Ground-state bootstrap of a circuit of four Josephson junctions on three islands

Superconducting islands 1, 2 and 3 and the ground, 0, are joined by the junctions 1–0, 1–2 (flux phase π/2), 2–0 (area 2) and 2–3 (area 2). A junction of the default area, 1, has capacitance C and Josephson energy 3, in units of e²/2C. A further capacitance C joins each of 1–0, 2–0 and 3–0. H = 4nᵀc⁻¹n + V, where c is the capacitance matrix in units of C, nⱼ = −i ∂/∂φⱼ counts Cooper pairs, with no cut-off, and
  V = −3 cos φ₁ − 6 cos φ₂ + 3 sin(φ₁ − φ₂) − 6 cos(φ₂ − φ₃).
Bound the ground energy E₀ on both sides.

Bounds, including derived ones, are rounded outwards (lower ones down, upper ones up). Gaps and growth factors come from the printed numbers.

Here c = [3, −1, 0; −1, 6, −2; 0, −2, 3], so the charging energy is (56n₁² + 24n₁n₂ + 16n₁n₃ + 36n₂² + 48n₂n₃ + 68n₃²)/39. For an angle θ, write i[H, θ] = 2κm with [θ, m] = i, and V′ = i[m, V]. The stationarity of m sin tθ is the recursion 2κt⟨m cos tθ m⟩ = ⟨V′ sin tθ⟩ − ½κt³⟨cos tθ⟩. For instance, at t = 1:
  θ = φ₁: κ = 56/39, m = (14n₁ + 3n₂ + 2n₃)/14, V′ = (42 sin φ₁ + 18 sin φ₂ + 33 cos(φ₁ − φ₂) + 6 sin(φ₂ − φ₃))/14
    ⟨m cos θ m⟩ = (1638 − 784⟨cos φ₁⟩ + 1287⟨sin φ₂⟩ − 1638⟨cos 2φ₁⟩ − 702⟨cos(φ₁ + φ₂)⟩ + 702⟨cos(φ₁ − φ₂)⟩ + 1287⟨sin(2φ₁ − φ₂)⟩ − 234⟨cos(φ₁ + φ₂ − φ₃)⟩ + 234⟨cos(φ₁ − φ₂ + φ₃)⟩)/3136
  θ = φ₁ − φ₂: κ = 68/39, m = (11n₁ − 6n₂ − 4n₃)/17, V′ = (33 sin φ₁ − 36 sin φ₂ + 51 cos(φ₁ − φ₂) − 12 sin(φ₂ − φ₃))/17
    ⟨m cos θ m⟩ = (1404⟨cos φ₁⟩ + 1287⟨cos φ₂⟩ + 468⟨cos(φ₁ − φ₃)⟩ − 1156⟨cos(φ₁ − φ₂)⟩ − 1287⟨cos(2φ₁ − φ₂)⟩ − 1404⟨cos(φ₁ − 2φ₂)⟩ + 1989⟨sin(2φ₁ − 2φ₂)⟩ − 468⟨cos(φ₁ − 2φ₂ + φ₃)⟩)/4624

For a real periodic F, H is the local energy ε = (H exp F)/exp F plus a positive form in the operators ∂ⱼ − ∂ⱼF. Take
  F = 0.7 cos φ₁ + 1.4 cos φ₂ − 0.6 sin(φ₁ − φ₂) + 1.1 cos(φ₂ − φ₃)
  ∂₁F = −0.7 sin φ₁ − 0.6 cos(φ₁ − φ₂)
  ∂₂F = −1.4 sin φ₂ + 0.6 cos(φ₁ − φ₂) − 1.1 sin(φ₂ − φ₃)
  ∂₃F = 1.1 sin(φ₂ − φ₃)
  ε = (−2378 − 1945 cos φ₁ + 504 sin φ₁ − 4590 cos φ₂ − 462 sin φ₂ − 462 cos φ₃ + 343 cos 2φ₁ + 294 cos(φ₁ + φ₂) + 132 sin(φ₁ − φ₃) − 294 cos(φ₁ − φ₂) + 1905 sin(φ₁ − φ₂) + 882 cos 2φ₂ − 4310 cos(φ₂ − φ₃) − 462 sin(2φ₁ − φ₂) + 77 cos(φ₁ + φ₂ − φ₃) − 77 cos(φ₁ − φ₂ + φ₃) − 504 sin(φ₁ − 2φ₂) + 462 cos(2φ₂ − φ₃) − 306 cos(2φ₁ − 2φ₂) − 132 sin(φ₁ − 2φ₂ + φ₃) + 847 cos(2φ₂ − 2φ₃))/975
A sum of squares proves ε ≥ −12.3, so E₀ ≥ −12.3.

At level L, an operator O combines products of up to L of V's exponentials, and of up to L − 1 with one nⱼ. Every state has ⟨O†O⟩ ≥ 0, and the ground state is stationary and has ⟨O†[H, O]⟩ ≥ 0 too. The least and greatest ⟨H⟩ that they allow bound E₀, by exactly checked semidefinite duals. The gap is from the lower bound to the best trial energy, relative to the zero-point energy, E₀ − min V ≈ 5.36.

L | operators | lower, from ⟨O†O⟩ alone | lower | upper | gap | seconds
1 | 12 | −11.63 | −11.56 | none | 0.067 | 0.1
2 | 62 | −11.221 | −11.2052 | −10.38 | 8.2×10⁻⁴ | 38

Trial states give E₀ ≤ −10.28 (a product state) and E₀ ≤ −11.2008 (all |nⱼ| ≤ 9). With constraints left out at level 2:

restriction | lower | distance from the best trial energy grows by
no exponential multiplies an nⱼ | −11.267 | ×15
no new operator uses φ₁ | −11.2103 | ×2.2
no new operator uses φ₂ − φ₃ | −11.34 | ×32

The constraints bound other means too. The last two columns are uncertified.

mean of | certified at level 2, with ⟨H⟩ ≤ the trial energy | an optimum of ⟨O†O⟩ ≥ 0 at level 1 | product state
cos φ₁ | [0.6320, 0.6362] | 0.64 | 0.65
sin(φ₁ − φ₂) | [−0.6118, −0.6080] | −0.61 | −0.55
cos φ₂ | [0.8376, 0.8391] | 0.84 | 0.87
cos(φ₂ − φ₃) | [0.8264, 0.8290] | 0.83 | 0.72

With a flux phase of 0 on junction 1–2 instead, level 2 and a trial state put E₀ in [−12.3586, −12.3538], lower by at least 1.14. With a flux phase of π on junction 1–2 instead, level 2 and a trial state put E₀ in [−8.7569, −8.7523], higher by at least 2.44. The harmonic approximation min V + ½Σω, with min V ≈ −16.561 and ω ≈ 3.15, 3.66, 4.46, gives −10.926, which is provably too high.